Lehmann's bounds on three ¹Σ⁺ levels of He₂H₃⁵⁺ (line, R = 1.5 bohr)

Two electrons move in the continuum around fixed nuclei: He(1), He(2), H(1), H(2) and H(3) lie on a line in that order, with spacing R, where R = 1.5. In atomic units Ĥ = h₁ + h₂ + 1/r₁₂, with h = −∇²/2 − 2/r_He(1) − 2/r_He(2) − 1/r_H(1) − 1/r_H(2) − 1/r_H(3). Energies omit the nuclear repulsion, 2·1/1.5 + 2/1.5 + 4/1.5 + 1/3 + 2·2/3 + 2·2/4.5 + 2/6 ≈ 8.222. The point group is C∞v, of whose rotations about the z axis only multiples of 45° are used to sort the states. In the sector ¹Σ⁺ (totally symmetric), the levels are E₀ ≤ E₁ ≤ …, with each multiplet counted once. Enclose the lowest few together.

Energy bounds are rounded outwards (lower ones and ρ down, upper ones up), and certified gaps are rounded up. Heights above E₀ and their percentages come from the printed bounds.

The states of h below −1.35 are counted by the eigenvalues above 1 of its Birman–Schwinger kernel. Expanding that in 1425 Sturmians, with a bound on the rest, shows that eigenvalue number 19 is at most 0.988, so there are only 18: 8×σ + 4×π + δ. Gaussian orbitals |i⟩ approximate those, and 4×σ + 2×π more allow for correlation. Bounds on their residuals prove h ≥ Σ eᵢ|i⟩⟨i| − 1.35(1 − P), where P projects on all 26. These are the main ones used below, with their radius about the centre of charge, their mean inverse distance from each kind of centre (which shows where they sit) and their e:

orbital | √⟨r²⟩ | ⟨1/r_He(1)⟩ | ⟨1/r_He(2)⟩ | ⟨1/r_H(1)⟩ | ⟨1/r_H(2)⟩ | ⟨1/r_H(3)⟩ | e
1σ | 1.50 | 0.98 | 1.77 | 0.60 | 0.31 | 0.21 | −4.667
2σ | 2.12 | 1.67 | 0.98 | 0.55 | 0.29 | 0.20 | −3.797
3σ | 1.79 | 0.42 | 0.66 | 1.09 | 0.87 | 0.42 | −3.086
4σ | 2.65 | 0.32 | 0.50 | 0.71 | 0.92 | 0.76 | −2.475
5σ | 2.6 | 0.51 | 0.59 | 0.46 | 0.30 | 0.22 | −2.013

Without repulsion a configuration has its bare energy, the sum of its e. A state with an electron outside P is only known to lie above −4.667 − 1.35 = −6.017, a ceiling on every bound from these orbitals. Bazley's projection restores part of the repulsion: by Cauchy–Schwarz, 1/r₁₂ is at least the operator that is (Q r₁₂ Q)⁻¹ on a set Q of configurations and 0 elsewhere, so that replacement lowers every level.

Alone in Q, a configuration is lifted by 1/⟨r₁₂⟩, which is less than its true ⟨1/r₁₂⟩, while the others stay at their bare energies. The lowest few are:

sector | configuration | bare | ⟨r₁₂⟩ | bare + 1/⟨r₁₂⟩ | ⟨1/r₁₂⟩
¹Σ⁺ | (1σ)² | −4.667 − 4.667 = −9.334 | 1.204 | −8.50 | 1.13
¹Σ⁺ | 1σ 2σ | −4.667 − 3.797 = −8.464 | 1.233 | −7.65 | 1.12
¹Σ⁺ | 1σ 3σ | −4.667 − 3.086 = −7.753 | 2.493 | −7.35 | 0.586
¹Σ⁺ | (2σ)² | −3.797 − 3.797 = −7.594 | 1.585 | −6.96 | 0.982
¹Σ⁺ | 1σ 4σ | −4.667 − 2.475 = −7.142 | 3.356 | −6.84 | 0.453
¹Σ⁺ | 2σ 3σ | −3.797 − 3.086 = −6.883 | 2.770 | −6.52 | 0.557
¹Σ⁺ | 1σ 5σ | −4.667 − 2.013 = −6.680 | 2.379 | −6.26 | 0.547

That projection supplies a ρ ≤ Eₙ. Take the lowest n Ritz functions ψ of K correlated Gaussians, with upper bounds λ and residuals r = (Ĥ − λ)ψ. If their matrix of (Ĥ − x)(Ĥ − ρ) has k negative eigenvalues, then at least k levels lie between x and ρ, so Eₙ₋ₖ > x. That is Lehmann's bound. Even with half its kinetic energy, h is certified to stay above −7.9. So with T the electrons' kinetic energy and any s > 0, Ĥ + c ≥ (T + s)/2 for c = 15.8 + s/2. Dividing the product by Ĥ + c gives a weighted bound, in which (ρ + c)μ takes the place of ‖r‖² when x is near λ, for a certified μ ≥ 2⟨r|(T + s)⁻¹|r⟩. For comparison, "one by one" estimates the gap from applying that to single functions from the top down, each taking as its ρ the better of the result for the level above and Bazley's bound on it.

¹Σ⁺ has 12·13/2 (σ⊗σ) + 6·7/2 (π⊗π) + 1·2/2 (δ⊗δ) = 100 configurations. With Q made from the lowest orbitals:

orbitals | size of Q | E₀ ≥ | E₁ ≥ | E₂ ≥ | E₃ ≥
1 | 1 | −8.504 | −8.464 | −7.753 | −7.594
2 | 3 | −8.480 | −7.753 | −7.632 | −7.142
3 | 6 | −8.467 | −7.637 | −7.295 | −7.142
4 | 10 | −8.458 | −7.636 | −7.282 | −6.881
7 | 16 | −8.445 | −7.628 | −7.281 | −6.877
11 | 31 | −8.439 | −7.611 | −7.278 | −6.866
18 | 47 | −8.434 | −7.604 | −7.270 | −6.863
22 | 71 | −8.418 | −7.596 | −7.266 | −6.856
26 | 100 | −8.402 | −7.577 | −7.253 | −6.848

Take n = 3, ρ = −6.848, s = 5 and c = 18.3. In brackets is each Ritz value's gap to its weighted lower bound, with both rounded outwards:

K | λ₀ | λ₁ | λ₂ | seconds
12 | −8.267 (3.929) | −7.399 (2.808) | −7.058 (1.968) | 0.7
24 | −8.325 (1.093) | −7.480 (1.221) | −7.151 (1.268) | 1.5
48 | −8.343 (0.089) | −7.510 (0.391) | −7.191 (0.593) | 3.5
96 | −8.347 (0.018) | −7.517 (0.057) | −7.201 (0.142) | 11
192 | −8.3487 (0.0019) | −7.5183 (0.0071) | −7.203 (0.021) | 38
384 | −8.34884 (0.00021) | −7.51852 (0.00077) | −7.2039 (0.0023) | 150

At K = 384, the certified gaps compare with the estimates from the matrix's diagonal alone:

level | ‖r‖²/(ρ − λ) | unweighted gap | μ(ρ + c)/(ρ − λ) | weighted gap | one by one
E₀ | 0.267/1.50084 ≈ 0.18 | 0.19 | 2.65×10⁻⁵·11.452/1.50084 ≈ 0.00020 | 0.00021 | 0.00034
E₁ | 0.257/0.67052 ≈ 0.38 | 0.48 | 4.41×10⁻⁵·11.452/0.67052 ≈ 0.00075 | 0.00077 | 0.0016
E₂ | 0.258/0.3559 ≈ 0.72 | 0.63 | 6.98×10⁻⁵·11.452/0.3559 ≈ 0.0022 | 0.0023 | 0.0022

level | leading configurations (uncertified) | best enclosure | height above E₀
E₀ | (1σ)² 92% | [−8.34905, −8.34884] | —
E₁ | 1σ 2σ 72%, 1σ 3σ 23% | [−7.51929, −7.51852] | [0.82955, 0.83053] (±0.059%)
E₂ | 1σ 3σ 59%, 1σ 2σ 17% | [−7.2062, −7.2039] | [1.14264, 1.14515] (±0.11%)